Handy–Bessis bounds for the well 2x¹⁰ + 0.1x²

A particle on the whole line has H = ½p² + V, with V = 2x¹⁰ + 0.1x² and ħ = m = 1. Bound the lowest level, E₀.

Bounds, including derived ones, are rounded outwards (lower ones down, upper ones up). Widths come from the printed numbers.

The lowest state has no node, so μₜ = ∫xᵗψ dx are the moments of a positive measure. For a test function h, (H − E)h = R with
  R = −0.5h″ + (2x¹⁰ + 0.1x² − E)h.
At E = E₀, ∫Rψ dx = 0. Taking h = xᵗ for even t gives
  2μₜ₊₁₀ + 0.1μₜ₊₂ − Eμₜ − 0.5t(t − 1)μₜ₋₂ = 0
With μ₀ = 1, in terms of E, μ₂, μ₄, μ₆ and μ₈,
  μ₁₀ = 0.5E − 0.05μ₂
  μ₁₂ = 0.5 + 0.5Eμ₂ − 0.05μ₄
  μ₁₄ = 3μ₂ + 0.5Eμ₄ − 0.05μ₆
  μ₁₆ = 7.5μ₄ + 0.5Eμ₆ − 0.05μ₈
  μ₁₈ = (−10E + μ₂ + 5600μ₆ + 200Eμ₈)/400

Their Hankel matrix must be positive. For instance,
  μ₆μ₁₀ − μ₈² = 0.5Eμ₆ − 0.05μ₂μ₆ − μ₈² ≥ 0
  μ₈μ₁₂ − μ₁₀² = (−100E² + 20Eμ₂ + 200μ₈ − μ₂² + 200Eμ₂μ₈ − 20μ₄μ₈)/400 ≥ 0
Where that fails, some h has R > 0, which the integral above forbids at E₀. At E = 0.5,
  h = x⁴ − 6x² + 10
  h″ = 12x² − 12
  R = 2x¹⁴ − 12x¹² + 20x¹⁰ + 0.1x⁶ − 1.1x⁴ − 2x² + 1
R is positive, with minimum 0.16 at x ≈ ±0.672. As h > 0 too, the local energy E + R/h exceeds E, and E₀ > 0.5 (Barta).
At E = 0.76,
  h = x⁶ + x⁴ − 15.5x² + 20.2
  h″ = 30x⁴ + 12x² − 31
  R = 2x¹⁶ + 2x¹⁴ − 31x¹² + 40.4x¹⁰ + 0.1x⁸ − 0.66x⁶ − 17.31x⁴ + 7.8x² + 0.148
R is positive, with minimum 0.15 at x = 0. Also h > 0, so E₀ > 0.76.
At E = 1.1,
  h = x⁶ − 10x⁴ + 35x² − 32.5
  h″ = 30x⁴ − 120x² + 70
  R = 2x¹⁶ − 20x¹⁴ + 70x¹² − 65x¹⁰ + 0.1x⁸ − 2.1x⁶ − 0.5x⁴ + 18.25x² + 0.75
R is positive, with minimum 0.75 at x = 0. Here h changes sign at x ≈ ±1.19. Kept only where h < 0, so that hR < 0, the test function is a trial state of energy below E, so E₀ < 1.1.
At E = 0.86,
  h = x¹⁰ − 4.2x⁸ + 4x⁶ − 7.4x⁴ + 39.3x² − 46
  h″ = 90x⁸ − 235.2x⁶ + 120x⁴ − 88.8x² + 78.6
  R = 2x²⁰ − 8.4x¹⁸ + 8x¹⁶ − 14.8x¹⁴ + 78.7x¹² − 93.28x¹⁰ − 40.988x⁸ + 113.42x⁶ − 49.706x⁴ + 6.002x² + 0.26
R is positive, with minimum 0.14 at x ≈ ±0.558. Here h changes sign at x ≈ ±1.44, so E₀ < 0.86.
The table has the best bounds found as more moments are used, each with an exactly checked h. Diagonalization guides the search for E. The interval's width is relative to the first excitation energy, E₁ − E₀ ≈ 2.42.

moments up to | largest parity block | E₀ | width | seconds
x¹⁰ | 3 | ≥ −0.1 | — | 0.01
x¹² | 4 | ≥ −0.1 | — | 0.02
x¹⁴ | 4 | ≥ 0.60 | — | 0.02
x¹⁶ | 5 | [0.77, 1.04] | 0.11 | 0.02
x²⁰ | 6 | [0.78, 0.854] | 0.031 | 0.03
x²⁴ | 7 | [0.8356, 0.853] | 0.0072 | 0.03
x²⁸ | 8 | [0.8356, 0.83899] | 0.0014 | 0.04
x³² | 9 | [0.83840, 0.83898] | 2.4×10⁻⁴ | 0.05
x⁴⁰ | 11 | [0.8384910, 0.838510] | 7.9×10⁻⁶ | 0.08

Any positive factor may multiply both the measure and the test function, which changes the recursion. With moments up to x¹⁶, and factors scaled to the diagonalized state's size:

factor | E₀ | width
exp(−0.5x²) | [0.70, 1.08] | 0.16
exp(−x²) | [0.59, 0.97] | 0.16
exp(−3x²) | [0.74, 1.18] | 0.18
exp(−0.5x⁴) | [0.57, 0.94] | 0.15
exp(−x⁴) | [0.61, 0.91] | 0.12
exp(−3x⁴) | ≤ 1.32 | —

None of these factors narrows the interval.

E₀ is concave in the coefficient of x¹⁰ in V, with slope ⟨x¹⁰⟩. The same method gives E₀ ≥ 0.824604 at 1.8 and E₀ ≥ 0.851275 at 2.2. The chords to E₀ ≤ 0.838510 at 2 put ⟨x¹⁰⟩ in [0.0638, 0.0696], and diagonalization gives 0.0665.

Perturbation theory about the oscillator 18x², whose lowest state is exp(−3x²), multiplies that state by 1 + h₁ + h₂ + …, with
  h₁ = (34193x² − 350x⁴ − 560x⁶ − 720x⁸ − 768x¹⁰)/23040
Its partial sums, of the terms as rounded, compare with the best bounds on E₀ as follows.

order | energy term | sum | (sum − nearer bound)/(E₁ − E₀)
0 and 1 | 34927/23040 ≈ 1.5159 | 1.5159 | 0.28
2 | ≈ −0.3535 | 1.1624 | 0.13
3 | ≈ −0.1575 | 1.0049 | 0.069
4 | ≈ −0.0859 | 0.9190 | 0.033
5 | ≈ 0.0621 | 0.9811 | 0.059
6 | ≈ −4.6481 | −3.6670 | −1.9

Let E* be the lowest level for odd states. With test functions x h,
  R = −0.5h″ − x⁻¹h′ + (2x¹⁰ + 0.1x² − E)h
  2μₜ₊₁₀ + 0.1μₜ₊₂ − Eμₜ − 0.5t(t + 1)μₜ₋₂ = 0
  μ₁₀ = 0.5E − 0.05μ₂
  μ₁₂ = 1.5 + 0.5Eμ₂ − 0.05μ₄
  μ₁₄ = 5μ₂ + 0.5Eμ₄ − 0.05μ₆
At E = 3.22,
  h = x¹² − 8x¹⁰ + 22x⁸ − 28.5x⁶ + 55x⁴ − 138.6x² + 126.9
  h′ = 12x¹¹ − 80x⁹ + 176x⁷ − 171x⁵ + 220x³ − 277.2x
  h″ = 132x¹⁰ − 720x⁸ + 1232x⁶ − 855x⁴ + 660x² − 277.2
  R = 2x²² − 16x²⁰ + 44x¹⁸ − 57x¹⁶ + 110.1x¹⁴ − 281.22x¹² + 203.76x¹⁰ + 366.31x⁸ − 694.73x⁶ + 407.54x⁴ − 91.018x² + 7.182
R is positive, with minimum 0.30 at x ≈ ±0.932. Also h > 0, so E* > 3.22.
At E = 3.4,
  h = x⁸ − 3x⁶ − 10x⁴ + 46x² − 43.7
  h′ = 8x⁷ − 18x⁵ − 40x³ + 92x
  h″ = 56x⁶ − 90x⁴ − 120x² + 92
  R = 2x¹⁸ − 6x¹⁶ − 20x¹⁴ + 92x¹² − 87.3x¹⁰ − 3.7x⁸ − 26.8x⁶ + 101.6x⁴ − 60.77x² + 10.58
R is positive, with minimum 0.16 at x ≈ ±0.627. Here h changes sign at x ≈ ±1.37, so E* < 3.4.
Moments up to x⁴⁰ put E* in [3.256723, 3.256774], and E* − E₀ in [2.418213, 2.418283].